A Delsarte–Yudin test of a cyclic code of length 30 and dimension 8 over GF(2) as a ground state of exp(−2r²) on S²⁹

N = 256 classical particles lie on the unit sphere in ℝ³⁰, and r is the chord between two. The energy E sums exp(−2r²) over all 32640 pairs, and E₀ is its minimum. The candidate is the sequences of length 30 over GF(2) that obey the linear recurrence with characteristic polynomial z⁸ + z⁷ + z⁴ + z³ + z² + 1, with each symbol replaced by ±1 and the whole vector normalized.

Bounds are rounded outwards (lower ones down, upper ones up). Unlike other decimals, differences from a bound (also as percentages) use its printed value, and shares of the slack are rounded so that they add up.

Words that differ in w places have the inner product 1 − (1/15)w. The code is linear, and listing it gives each word's partners as 18 at w = 10, 30 at w = 12, 15 at w = 14, 128 at w = 15, 15 at w = 16, 30 at w = 18, 18 at w = 20, 1 at w = 30.

With t = x·y = 1 − r²/2, a pair has f(t) = exp(4t − 4). The zonal polynomials of S²⁹ are P₁ = t, P₂ = (30t² − 1)/29, P₃ = (32t³ − 3t)/29, P₄ = (1088t⁴ − 192t² + 3)/899, … Decimals are calculated from unrounded values, and then rounded.
t | partners n | f | P₂ | P₃ | P₄
−1 | 1 | 0.000335463 | 1 | −1 | 1
−1/3 | 18 | 0.00482795 | 7/87 | −5/783 | −397/72819
−1/5 | 30 | 0.00822975 | 1/145 | 43/3625 | −1837/561875
−1/15 | 15 | 0.0140285 | −13/435 | 643/97875 | 0.0024117
0 | 128 | 0.0183156 | −1/29 | 0 | 3/899
1/15 | 15 | 0.023913 | −13/435 | −643/97875 | 0.0024117
1/5 | 30 | 0.0407622 | 1/145 | −43/3625 | −1837/561875
1/3 | 18 | 0.0694835 | 7/87 | 5/783 | −397/72819
So E/N = ½ Σ n f = 2.86061. The candidate's structure factors S_k = 1 + Σ n P_k are S₁ = 0, S₂ = 0, S₃ = 0, S₄ = 2.1071, so it's a 3-design. Any configuration's S_k are sums of squares, and for h = Σ c_k P_k,
2E/N = 256c₀ − h(1) + Σ n (f − h) + Σ_(k≥1) c_k S_k.
A bound needs h ≤ f and c₁, c₂, … ≥ 0.

In an ideal 3-design, the 255 partners would have Σt = −1, Σt² = 113/15, Σt³ = −1. Gauss quadrature puts them at the roots of 3375t² + 435t − 98, that is at −0.2466, 0.1177, with weights 85.14, 169.86. Let h touch f nearby. The divided differences of f at −1/4, −1/4, 1/7, 1/7 are
order 0: 0.00673795, 0.00673795, 0.0324332, 0.0324332
order 1: 0.0269518, 0.0654062, 0.129733
order 2: 0.097884, 0.163741
order 3: 0.167636
Newton's products expand as
t + 1/4 = 1/4 + P₁
(t + 1/4)² = 23/240 + (1/2) P₁ + (29/30) P₂
(t + 1/4)²(t − 1/7) = 1/336 + (19/224) P₁ + (29/84) P₂ + (29/32) P₃
So h = 0.0233554 + 0.0901129 P₁ + 0.152495 P₂ + 0.15192 P₃. The slack f − h = (t + 1/4)²(t − 1/7)² f⁽⁴⁾(ξ)/24 is nonnegative, like every derivative of f. Hence E₀/N ≥ (256c₀ − h(1))/2 ≈ (256 × 0.0233554 − 0.417883)/2, and
2.7805 ≤ E₀/N ≤ 2.8607.

These bounds differ by 0.0802, which is 44% of the 0.182 saved over random positions. Of the slack, 41.5% comes from t = −1, 2.4% from t = −1/3, 0.8% from t = −1/5, 2.3% from t = −1/15, 17.5% from t = 0, 1.0% from t = 1/15, 2.5% from t = 1/5 and 32.0% from t = 1/3.

Lower degrees give 2.29 (degree 1, contacts at −0.004) and 2.51 (degree 2, contacts at −1, 0.026).